A one-dimensional complex A₃B with contact forces

The real line holds three bosons A of mass 2 and charge −1 and one particle B of mass 5 and charge 4. H = Σpᵢ²/2mᵢ + Σgᵢⱼδ(xᵢ − xⱼ) over six pairs (ħ = 1), with the charges' products g(AA) = 1 and g(AB) = −4. Is A₃B stable, and where is the bottom E of its spectrum?

Decimal bounds, including those on the margin of stability, are rounded outwards (lower ones down, upper ones up). Percentages come from the printed bounds.

A pair of reduced mass μ has the cusp exp(−κ|x|), with κ = −μg: κ(AA) = −1 × 1 = −1 and κ(AB) = 4 × 10/7 = 40/7. So AB is bound at −½ × 40/7 × 4 = −80/7.

Hall–Post: the internal kinetic energy is the sum of the pairs' relative ones with weights (mᵢ + mⱼ)/11, and each weight divides that pair's energy. Dropping the AA repulsion leaves E ≥ −3 × (80/7)/(7/11) = −2640/49 ≥ −53.8776.

Barta: E is at least the least Hψ/ψ of any positive ψ. The product ψ of the six cusps cancels every δ, and decays in each gap at the rate a = Σκ of the pairs spanning it. With vᵢ = −∂ᵢ ln ψ/mᵢ, the two orderings up to reflection have
ordering | a | v | Hψ/ψ = −Σ½mv² | probability
AAAB | 26/7, 66/7, 120/7 | −13/7, −20/7, −27/7, 24/7 | −169/49 − 400/49 − 729/49 − 1440/49 = −2738/49 | 13/73
AABA | 26/7, 66/7, 26/7 | −13/7, −20/7, 8/7, 13/7 | −169/49 − 400/49 − 160/49 − 169/49 = −898/49 | 60/73
The least value, in AAAB, proves E ≥ −2738/49 ≥ −55.8776. The probabilities go as 1/Πa, and averaging gives E ≤ −1826/73 ≤ −25.0136.

The v need not be a gradient. Squaring ∂ᵢ + mᵢvᵢ proves E ≥ −max Σ½mv² whenever the separation speeds of two neighbours, before and after their exchange, add up to at least −2g: −2 for AA and 8 for AB. The optimum rounds to this, with v reversed and negated in mirror images.
ordering | v | Σ½mv²
AAAB | −1, −2, −3, 2.39 | 28.28025
AABA | −2.2, −3.2, 0.8, 3.41 | 28.3081
In AABA, for instance, AA has 2 × (−1) = −2, AB has 4 + 4 = 8 with ABAA and BA has 2.61 + 5.39 = 8 with AAAB. Hence E ≥ −28.3081.

For an upper bound, let the rate in a gap depend freely on the two groups that it separates: a = 4.9 for A–A₂B, 15 for B–A₃ and 10.1 for A₂–AB.
ordering | probability | v | Σ½mv² | contacts Σga
AAAB | 0.2462 | −2.45, −2.6, −2.45, 3 | 41.27 | 4.9 + 10.1 − 60 = −45
AABA | 0.7538 | −2.45, −2.6, 1.04, 2.45 | 21.47 | 4.9 − 40.4 − 19.6 = −55.1
The unrounded entries give E ≤ −26.2696, and sums of 3, 8 and 24 such functions, with identical particles told apart and then symmetrized, give −26.7335, −26.8889 and −26.9313 (1.4 s).

Against E ≤ −26.9313, relative gaps are 100% for Hall–Post, 107% for Barta and 5.1% for the unrounded v, whose bound is −28.2980 (10 ms). Dropping the AA repulsion lowers that to −35.606. Uncertified, the optimum's multipliers (and the trial state) give probability 0.637 (0.715) to AABA and 0.363 (0.285) to AAAB, while ⟨δ⟩ is 1.90 (2.30) for AA and 5.19 (5.07) for AB.

The same bound on the fragments gives thresholds of at least −20.8042 for A + A₂B, −80/7 for A₂ + AB and 0 for B + A₃. So A₃B is stable, by at least 6.1271, or about 23% of |E|.